Closing an energy window from both sides: the valence electrons of alane with its Al–H4 bond stretched to 2.75 Å

Alane (AlH₃, SMILES [AlH3]), with its Al–H4 bond stretched from 1.55 to 2.75 Å. Bond lengths in Å: Al–H2, Al–H3 1.55. We keep 6 electrons in 7 delocalized RHF/6-31G orbitals, named by their main parts, and freeze the other 10. Filled in the mean field: 1 = σ(Al–H2) + σ(Al–H3), 2 = σ(Al–H2) − σ(Al–H3), 3 = σ(Al–H4). Empty: 4 = p(Al), 5 = σ*(Al–H4), 6 = σ*(Al–H4) − σ*(Al–H2) − σ*(Al–H3), 7 = σ*(Al–H2) − σ*(Al–H3).

H = Σ h_pq E_pq + ½ Σ (pq|rs)(E_pq E_rs − δ_qr E_ps), where E_pq = a_p†a_q + b_p†b_q, and a and b annihilate up and down electrons. Our bounds are for this finite model, defined by these rounded integrals, with h_pq = h_qp, (pq|rs) = (qp|rs) = (rs|pq) and all others zero. Repulsion integrals under 15 were replaced by their mean field. All energies are in millihartree.
h11 = −1951, h22 = −1840, h33 = −1472, h44 = −1486, h55 = −1434, h66 = −1373, h77 = −1254, h13 = 39, h15 = −21, h16 = 14, h27 = 45, h35 = −124, h36 = −22, h56 = 53
(11|11) = 376, (11|22) = 372, (11|33) = 202, (11|44) = 293, (11|55) = 248, (11|66) = 373, (11|77) = 329, (22|22) = 389, (22|33) = 192, (22|44) = 270, (22|55) = 236, (22|66) = 370, (22|77) = 339, (33|33) = 384, (33|44) = 211, (33|55) = 352, (33|66) = 191, (33|77) = 220, (44|44) = 312, (44|55) = 252, (44|66) = 282, (44|77) = 271, (55|55) = 360, (55|66) = 233, (55|77) = 261, (66|66) = 394, (66|77) = 323, (77|77) = 332
(12|12) = 143, (13|13) = 20, (14|14) = 39, (15|15) = 28, (16|16) = 64, (17|17) = 42, (25|25) = 17, (26|26) = 76, (27|27) = 64, (35|35) = 119, (37|37) = 17, (45|45) = 23, (46|46) = 27, (56|56) = 16, (57|57) = 38, (67|67) = 72
(11|13) = −32, (11|27) = −34, (11|35) = 60, (11|56) = −27, (22|13) = −35, (22|15) = −19, (22|16) = 36, (22|27) = −53, (22|35) = 58, (22|56) = −37, (33|13) = 35, (33|15) = 16, (33|27) = 21, (33|35) = −93, (33|56) = 24, (44|15) = 24, (44|16) = −33, (44|27) = 19, (44|35) = 50, (55|13) = 28, (55|15) = 24, (55|27) = 23, (55|35) = −49, (55|56) = 15, (66|13) = −40, (66|15) = −25, (66|27) = −57, (66|35) = 54, (66|56) = −30, (77|16) = 27, (77|27) = −22, (77|35) = 54, (77|56) = −27
(12|17) = −35, (12|23) = −30, (12|25) = −28, (12|26) = 86, (12|37) = 37, (12|57) = 59, (12|67) = −89, (13|15) = 19, (13|27) = 25, (14|45) = 21, (14|46) = −29, (15|27) = 34, (16|27) = −42, (16|36) = −18, (16|56) = −19, (17|23) = 17, (17|25) = 25, (17|26) = −43, (17|67) = 40, (23|26) = −22, (23|67) = 23, (25|26) = −26, (25|67) = 26, (26|37) = 24, (26|57) = 35, (26|67) = −68, (27|56) = 19, (35|56) = −21, (37|57) = 25, (37|67) = −22, (57|67) = −34

We want a narrow window on the energy E of the lowest singlet. Is the lower bound or the trial state more at fault? The variational 2-RDM (two-electron reduced density matrix) lower bound, or bootstrap, is a semidefinite program. Its unknowns are the one- and two-body moments (expectation values), and it minimizes ⟨H⟩ under conditions that the true state meets. The moments that it finds, the minimizer, need not be those of any state. They can be taken real, and averaged over spin rotations and the changes of orbitals' signs that leave H unchanged. We start with the sum rules ⟨N⟩ = 6, ⟨E_pq N⟩ = 6⟨E_pq⟩ and ⟨S²⟩ = 0, and with ⟨O†O⟩ ≥ 0 for every O that removes two electrons (the P condition), adds two (Q) or moves one (G). At each step we try further conditions, going on to larger ones, up to a limit, if none gains much. We shortlist them by their results, and from that list keep the cheapest that gains at least nine tenths as much as the best. We then try some larger trial states, and take the smallest that would gain more than that condition did. As if full CI were out of reach, we allow at most 416 coefficients.

For orbital 1, say, α1 = a1†a1, β1 = b1†b1, α1′ = 1 − α1, n1 = E11, m1 = 2 − n1, S1 is its spin, and z1, s1 and d1 project on zero, single and double occupation. A configuration lists the number of electrons in each orbital. The upper bound comes from a cheap configuration-interaction (CI) trial state, here CI in the configurations 2220000, 2200200, 2020020, 1120011, 2020002, 0220020, 1120101, 2110011 and 0222000, at −6696.973. Its main configurations, with their weights rounded down, are 2220000 90.8%, 2200200 7.2%, 1120011 0.47%, 2020020 0.36%, 2020002 0.30%, 1120101 0.21%. We start from the minimizer's likeliest configuration, and add others, now and later, in order of their gains in perturbation theory. Numbers are computed in floating point unless they are called proved. Proved bounds are rounded outwards. Unproved energies and gains can be off by 1 in their last digit, as we round them so that they add up. Working uses the printed numbers, an expectation value given without working uses the unrounded moments, and a 0 may be a small number rounded.

Step 1. P, Q and G give −6722.714, which leaves a gap of 25.741. We show a few of the moments, rounded, in units of 10⁻⁴. We mostly pick ones that differ a lot from the trial state's, or that a test below depends on.
moment | meaning | trial state | minimizer
d4 | p(Al) doubly occupied | 17 | 149
m3 | holes in σ(Al–H4) | 1473 | 2089
n4 | electrons in p(Al) | 34 | 318
m1n4 | holes in orbital 1 times electrons in p(Al) | 67 | 476
m1n6 | holes in orbital 1 times electrons in orbital 6 | 128 | 634
S3·S4 | spin correlation of σ(Al–H4) and p(Al) | 0 | −28
E51E72 | electrons from orbital 1 to σ*(Al–H4) and from orbital 2 to orbital 7 | −604 | −1346
Against the trial state, the minimizer changes the terms of H that move no electrons by +38.20. Among the others, it saves most on moving two electrons from orbitals 1 and 2 to σ*(Al–H4) and orbital 7 (−7.42), then a pair from σ(Al–H4) to σ*(Al–H4) (−6.33), then two electrons from orbital 2 and σ(Al–H4) to orbitals 6 and 7 (−5.31).
With K = n4 + n5 + n6 + n7 electrons excited, ⟨K(K − 1)⟩/⟨K⟩ would be 1 for double excitations alone. It is 1.00 in the trial state and 2.06 in the minimizer, whose excitations come in larger bunches.

Erdahl's T1 condition is ⟨O†O + OO†⟩ ≥ 0 for any sum O of products of three annihilators. The three-body terms cancel. T2 is like T1, but for products of a creator followed by two annihilators. The negative eigenvalues of the whole T1 matrix, over spin orbitals, add up to −5277 in those units, with most weight on products of the orbitals 146 (6%), 167 (5%), 156 (5%) and 235 (5%). Those of T2 add up to −29092, led by 3†16 (2%), 2†16 (2%), 2†17 (2%) and 7†26 (2%).

To find the numbered tests, we scan thousands of simple inequalities at the minimizer, and pick a few that it breaks, favouring short ones with a large estimated gain.

(1) An odd number of electrons in orbitals 1, 4 and 6 leaves a net spin. With Y = m1 − n4 − n6 + 1 and T = S1 + S4 − S6, Y + 2Tz is odd, so its square is at least 1, and averaging over rotations gives 3Y² + 4T² ≥ 3.
⟨Y²⟩ = ⟨1 + 3 m1 − n4 − n6 + 2 z1 + 2 d4 + 2 d6 − 2 m1n4 − 2 m1n6 + 2 n4n6⟩ = 10000 + 3(416) − 318 − 412 + 2(193) + 2(149) + 2(183) − 2(476) − 2(634) + 2(215) = 9778
⟨T²⟩ = ⟨¾ s1 + ¾ s4 + ¾ s6 + 2 S1·S4 − 2 S1·S6 − 2 S4·S6⟩ = ¾(30) + ¾(19) + ¾(46) + 2(5) − 2(10) − 2(12) ≈ 37
⟨3Y² + 4T² − 3⟩ = 3(9778) + 4(37) − 30000 = −518, which is impossible. The trial state gives 526. Mixing in 518/1044 ≈ 50% of the trial state would repair it, so alone it can close at most that much of the gap.

(2) W = S3·S4 − 2 S4·S6 vanishes unless p(Al) has an unpaired electron. If only orbital 3 has one too, W ≥ −¾, and if only 6 has, W ≥ −½. If both have, W is −¼ in the quartet and ¼ ± ½√7 in the doublets. So, rounding down, W ≥ −(9/8) s4.
⟨(9/8) s4 + S3·S4 − 2 S4·S6⟩ = (9/8)(19) + (−28) − 2(12) ≈ −31, which is impossible. The trial state gives 0.

T2′ extends T2 by letting each of its two squares add its own single annihilators, on any of the same orbitals, to O. Braces limit O to some orbitals. Three sets in braces give the orbitals for each of O's three factors. Doublet or quartet limits O to that spin.
A condition's cost is its number of Lagrange multipliers: one for an equation or inequality, and r(r + 1)/2 for each spin block with r rows, which makes 3724 for P, Q and G. Its least eigenvalue is that of its matrix at the current minimizer, in the moments' units, with a row for each distinct product of operators. Its gain is the rise in the bound when we add it and solve again.
To search for good orbitals for a type of condition, we estimate the gains of many choices, solve with up to three of the most promising, and list the best. Other candidates may just take the orbitals of a numbered test. In all we solve with 15 conditions, and list 8.
condition | cost | least eigenvalue | gain
(1) alone | 1 | – | 0.099
(2) alone | 1 | – | 0.061
T2 on {3,4} | 39 | −9.2 | 0.024
(1) for every choice of orbitals | 105 | – | 0.099
T1 on {1,7}{2,6}{2,5,6} | 157 | −116 | 2.061
(2) for every choice of orbitals | 210 | – | 0.083
quartet T1 on {1,2,3,5,6,7} | 210 | −52 | 0.908
T2′ on {3,5,6}†{6}{1,3,5} | 396 | −74 | 0.679
We keep T1 on {1,7}{2,6}{2,5,6}, and the gap falls to 23.680.

We can also lower the upper bound. The trial state has 12 coefficients, one for each spin-adapted configuration, and we try some with more.
trial state | coefficients | fall in energy
the same CI with 2020110 and 0220002 added | 14 | 3.303
the same CI with 2020110, 0220002, 2210100 and 1210020 added | 16 | 4.768
CI with no singly occupied orbital (DOCI) | 35 | −8.794
multireference CISD (up to two electrons moved from 2220000, 2200200 or 1120011) | 301 | 10.488
We move to the same CI with 2020110 and 0220002 added, at −6700.276, and the gap falls to 20.377.

Step 2.
moment | meaning | trial state | minimizer
d4 | p(Al) doubly occupied | 17 | 142
m3 | holes in σ(Al–H4) | 1447 | 2032
n4 | electrons in p(Al) | 33 | 309
z1 | orbital 1 empty | 44 | 165
E53² | a pair from σ(Al–H4) to σ*(Al–H4) | −5094 | −5735
⟨K(K − 1)⟩/⟨K⟩ is 1.94, against 1.00 in the trial state.

The negative eigenvalues of T1 add up to −4070, led by 235 (7%), 357 (6%), 146 (5%) and 167 (5%). Those of T2 add up to −22184, led by 2†35 (3%), 2†17 (2%), 6†35 (2%) and 7†24 (2%).

(3) The spin of orbital 2 can couple to orbital 1 only while that holds one electron, and S1·S2 is −¾ in a singlet and ¼ in a triplet. So S1·S2 ≥ −¾ s1.
⟨¾ s1 + S1·S2⟩ = ¾(48) + (−51) = −15, which is impossible. The trial state gives 2.

(4) This tests the amplitude for moving an electron from σ(Al–H4) to σ*(Al–H4) with the T2 operators u = b4†a3a4 and v = b4†a4a5, writing (u,v) for ⟨u†v + vu†⟩.
(u,u) = ⟨α3α4β4′ + α3′α4′β4⟩ = ⟨½ n4 − d4 + ⅔ S3·S4⟩ = ½(309) − 142 + ⅔(−25) ≈ −4.2, which is already impossible
(v,v) = ⟨α4β4′α5 + α4′β4α5′⟩ = ⟨½ n4 − d4 + ⅔ S4·S5⟩ = ½(309) − 142 + ⅔(1) ≈ 13.2
(u,v) = ⟨−a5†a3α4 + a5†a3β4⟩ = ⟨⅙ E53n4 + ⅓ E43E54⟩ = ⅙(−43) + ⅓(−54) ≈ −25.2
For O = u + v, (O,O) = −4.2 + 13.2 + 2(−25.2) ≈ −41, which is impossible. The trial state gives 0.

We can ask that a few orbitals have a positive reduced density matrix, with only the electron numbers and spins that the other orbitals can complete. Its higher moments are new unknowns, shared with any other condition on those orbitals. A density matrix has a row for each allowed state. Higher moments are chosen to make the least eigenvalue as large as possible, even where kept conditions share them.
We solve with 16 conditions, and list 8.
condition | cost | least eigenvalue | gain
(3) alone | 1 | – | 0.072
density matrix of {1,2} | 15 | −2.5 | 0.072
T2 on {1,2} | 39 | −10 | 0.072
(4) for every choice of orbitals | 105 | – | 0.138
density matrix of {1,3,5} | 105 | −7.2 | 0.767
quartet T1 on {1,2,3,5,6,7} | 210 | −53 | 0.674
T2 on {3,4,5} | 423 | −30 | 0.162
T1 on {2,3,5,6,7} | 875 | −99 | 1.838
We keep T1 on {2,3,5,6,7}, and the gap falls to 18.539.

trial state | coefficients | fall in energy
the same CI with 1210020, 2210100, 1100211, 2020200, 2000220, 0220200, 2100111 and 2000202 added | 24 | 4.161
CI with a fixed number of electrons in each group of orbitals (2 in {1,7}, 2 in {2,6}, 2 in {3,5}, 0 in {4}) | 37 | −11.297
CISD (up to two electrons moved from 2220000) | 91 | 3.136
CI with at most two singly occupied orbitals | 245 | −8.017
We move to the same CI with 1210020, 2210100, 1100211, 2020200, 2000220, 0220200, 2100111 and 2000202 added, at −6704.437, and the gap falls to 14.378.

Step 3.
moment | meaning | trial state | minimizer
d4 | p(Al) doubly occupied | 16 | 151
n4 | electrons in p(Al) | 32 | 336
m2n4 | holes in orbital 2 times electrons in p(Al) | 0 | 513
S3·S4 | spin correlation of σ(Al–H4) and p(Al) | 0 | −38
E53² | a pair from σ(Al–H4) to σ*(Al–H4) | −5389 | −5727
Against the trial state, the minimizer changes the terms of H that move no electrons by +25.26. Among the others, it saves most on moving a pair from σ(Al–H4) to σ*(Al–H4) (−4.01), then two electrons from orbital 2 and σ(Al–H4) to orbitals 6 and 7 (−3.92), then a pair from orbital 1 to p(Al) (−3.73).
⟨K(K − 1)⟩/⟨K⟩ is 1.76, against 1.03 in the trial state.

The negative eigenvalues of T1 add up to −2312, led by 135 (8%), 167 (5%), 124 (5%) and 224 (4%). Those of T2 add up to −14793, led by 7†24 (2%), 4†17 (2%), 2†17 (2%) and 2†16 (2%).

(5) This tests the amplitude for moving an electron from σ(Al–H4) to σ*(Al–H4) with the T2 operators u = b4†a3a4, v = b4†a4a5 and w = b4†a4a6.
(u,u) = ⟨α3α4β4′ + α3′α4′β4⟩ = ⟨½ n4 − d4 + ⅔ S3·S4⟩ = ½(336) − 151 + ⅔(−38) ≈ −8.3, which is already impossible
(v,v) = ⟨α4β4′α5 + α4′β4α5′⟩ = ⟨½ n4 − d4 + ⅔ S4·S5⟩ = ½(336) − 151 + ⅔(6) = 21
(w,w) = ⟨α4β4′α6 + α4′β4α6′⟩ = ⟨½ n4 − d4 + ⅔ S4·S6⟩ = ½(336) − 151 + ⅔(10) ≈ 23.7
(u,v) = ⟨−a5†a3α4 + a5†a3β4⟩ = ⟨⅙ E53n4 + ⅓ E43E54⟩ = ⅙(−11) + ⅓(−67) ≈ −24.2
(u,w) = ⟨−a6†a3α4 + a6†a3β4⟩ = ⟨⅙ E63n4 + ⅓ E43E64⟩ = ⅙(24) + ⅓(−29) ≈ −5.7
(v,w) = ⟨a6†a5α4 − a6†a5β4⟩ = ⟨−⅙ E65n4 − ⅓ E45E64⟩ = −⅙(−118) − ⅓(66) ≈ −2.3
For O = 4u + 2v + w, (O,O) = 16(−8.3) + 4(21) + 23.7 + 16(−24.2) + 8(−5.7) + 4(−2.3) ≈ −467, which is impossible. The trial state gives 0.

(6) The spin of σ(Al–H4) can couple to p(Al) only while that holds one electron. So S3·S4 ≥ −¾ s4.
⟨¾ s4 + S3·S4⟩ = ¾(33) + (−38) = −13.25, which is impossible. The trial state gives 0.

We solve with 13 conditions, and list 8.
condition | cost | least eigenvalue | gain
(5) alone | 1 | – | 0.166
density matrix of {3,4} | 15 | −2.2 | 0.059
T2 on {4}†{4}{3,5,6} | 27 | −23 | 0.171
density matrix of {1,3,5} | 105 | −4.3 | 0.366
T2 on {1,3,6} | 423 | −62 | 0.254
quartet T1 | 630 | −19 | 0.138
density matrix of {1,3,5,6} | 902 | −2.5 | 2.276
T2′ on {1,2,3,6}†{1}{3,5,6,7} | 1126 | −43 | 0.520
We keep the density matrix of {1,3,5,6}, and the gap falls to 12.102.

trial state | coefficients | fall in energy
the same CI with 0200220 and 1110201 added | 27 | 0.615
the same CI with 0200220, 1110201, 1210200 and 2200110 added | 29 | 1.075
multireference CISD (up to two electrons moved from 2220000 or 2200200) | 148 | 2.429
CISDT (up to three electrons moved from 2220000) | 255 | 0.359
We move to multireference CISD (up to two electrons moved from 2220000 or 2200200), at −6706.866, and the gap falls to 9.673.

Step 4.
moment | meaning | trial state | minimizer
d4 | p(Al) doubly occupied | 28 | 119
n4 | electrons in p(Al) | 57 | 265
m2n4 | holes in orbital 2 times electrons in p(Al) | 7 | 395
S3·S4 | spin correlation of σ(Al–H4) and p(Al) | 0 | −29
E51E72 | electrons from orbital 1 to σ*(Al–H4) and from orbital 2 to orbital 7 | −751 | −1037
⟨K(K − 1)⟩/⟨K⟩ is 1.57, against 1.06 in the trial state.

The negative eigenvalues of T1 add up to −1377, led by 124 (6%), 137 (6%), 126 (5%) and 357 (5%). Those of T2 add up to −9123, led by 7†24 (3%), 4†17 (2%), 2†35 (2%) and 2†16 (2%).

(7) W = S3·S4 − S4·S6 vanishes unless p(Al) has an unpaired electron. If only orbital 3 has one too, W ≥ −¾, and if only 6 has, W ≥ −¼. If both have, W is 0 in the quartet and ±½√3 in the doublets. So, rounding down, W ≥ −⅞ s4.
⟨⅞ s4 + S3·S4 − S4·S6⟩ = ⅞(28) + (−29) − 21 = −25.5, which is impossible. The trial state gives 0.

We solve with 14 conditions, and list 7.
condition | cost | least eigenvalue | gain
(7) alone | 1 | – | 0.092
(7) for every choice of orbitals | 210 | – | 0.141
T1 on {1,2,4,7} | 220 | −14 | 0.030
T2 on {1,2,4} | 423 | −57 | 0.207
T2′ on {1,2,3,6}†{1}{3,5,6,7} | 1126 | −33 | 0.268
T1 on {1,2,7}{2,3,5,6}{2,5,6,7} | 1621 | −52 | 2.035
T2′ on {1,3,5}†{1,2,7}{1,6,7} | 1656 | −39 | 0.445
We keep T1 on {1,2,7}{2,3,5,6}{2,5,6,7}, and the gap falls to 7.638.

trial state | coefficients | fall in energy
the same CI with 0020022, 1022010 and 0120111 added | 152 | 0.244
the same CI with 0020022, 1022010, 0120111, 0020112, 0122001, 1110021, 2010102 and 1110111 added | 162 | 0.453
multireference CISD (up to two electrons moved from 2220000, 2200200 or 1120011) | 301 | 0.595
The condition gained more, so the trial state stays.

Step 5.
moment | meaning | trial state | minimizer
d4 | p(Al) doubly occupied | 28 | 131
n4 | electrons in p(Al) | 57 | 304
m3n4 | holes in σ(Al–H4) times electrons in p(Al) | 24 | 407
S3·S4 | spin correlation of σ(Al–H4) and p(Al) | 0 | −47
E41² | a pair from orbital 1 to p(Al) | −930 | −1653
Against the trial state, the minimizer changes the terms of H that move no electrons by +13.51. Among the others, it saves most on moving a pair from orbital 1 to p(Al) (−2.82), then two electrons from orbitals 1 and 2 to σ*(Al–H4) and orbital 7 (−2.25), then two electrons from orbital 2 and σ(Al–H4) to orbitals 6 and 7 (−2.19).
⟨K(K − 1)⟩/⟨K⟩ is 1.52, against 1.06 in the trial state.

The negative eigenvalues of T1 add up to −688, led by 134 (11%), 124 (6%), 227 (6%) and 334 (6%). Those of T2 add up to −5399, led by 4†17 (3%), 7†27 (2%), 1†12 (2%) and 1†17 (2%).

(8) This tests the spins and occupations of σ(Al–H4), p(Al) and orbital 6 with the T2 operators u = b4†a3a4 and v = b6†a3a6.
(u,u) = ⟨α3α4β4′ + α3′α4′β4⟩ = ⟨½ n4 − d4 + ⅔ S3·S4⟩ = ½(304) − 131 + ⅔(−47) ≈ −10.3, which is already impossible
(v,v) = ⟨α3α6β6′ + α3′α6′β6⟩ = ⟨½ n6 − d6 + ⅔ S3·S6⟩ = ½(316) − 97 + ⅔(−15) = 51
(u,v) = ⟨−a4†b6†b4a6⟩ = ⟨⅔ S4·S6⟩ = ⅔(25) ≈ 16.7
For O = 4u − v, (O,O) = 16(−10.3) + 51 − 8(16.7) ≈ −247, which is impossible. The trial state gives 57.

We solve with 18 conditions, and list 9.
condition | cost | least eigenvalue | gain
density matrix of {3,4,6} | 105 | −2.0 | 0.166
T2 on {3,4,6} | 423 | −23 | 0.136
quartet T1 | 630 | −10 | 0.029
T1 on {1,2,5,6,7} | 875 | −7.4 | 0.113
density matrix of {1,3,4,6} | 902 | −0.85 | 0.953
T2′ on {1,3,5}†{1,2,7}{1,6,7} | 1656 | −23 | 0.140
T2′ on {1,4,5,6}†{1,6}{2,4,7} | 2130 | −25 | 0.228
T1 on {1,2,4,5,6,7} | 2695 | −36 | 1.180
quartet T2 on {1,2,4,5,6,7}†{1,3,4,6,7}{2,3,4,6,7} | 4095 | −28 | 1.006
We keep T1 on {1,2,4,5,6,7}, and the gap falls to 6.458.

trial state | coefficients | fall in energy
the same CI with 0020022, 1022010 and 0120111 added | 152 | 0.244
the same CI with 0020022, 1022010, 0120111, 0020112, 0122001, 1110021, 2010102 and 1110111 added | 162 | 0.453
multireference CISD (up to two electrons moved from 2220000, 2200200 or 1120011) | 301 | 0.595
The condition gained more, so the trial state stays.

We stop here, at our limit of five steps.

These five additions cost 6250. Leaving out each addition in turn would lose 0.000, 0.052, 1.432, 1.198 and 1.180. So T1 on {1,7}{2,6}{2,5,6} could now be dropped. For comparison, with the last trial state, P, Q and G would leave 5.115 with all of T1 at a cost of 6958, or 1.226 with all of T2′ at a cost of 74781.

For the conditions that we kept, the Lagrange multipliers write H as a constant plus terms with nonnegative expectation values (a sum-of-squares certificate, too long to print). Rounding them and the trial state, checking in exact arithmetic and rounding the result outwards proves −6713.324 ≤ E ≤ −6706.865.
Evaluating the certificate in the trial state shows where the remaining gap is, rounded so as to add up: 0.901 in P, 0.238 in Q, 2.040 in G, 0.158 in T1 on {2,3,5,6,7}, 0.453 in the density matrix of {1,3,5,6}, 1.219 in T1 on {1,2,7}{2,3,5,6}{2,5,6,7} and 1.449 in T1 on {1,2,4,5,6,7}. The other condition has under 0.001. Full CI, which is affordable here, gives −6707.743, so 0.877 of the gap is the trial state's own error.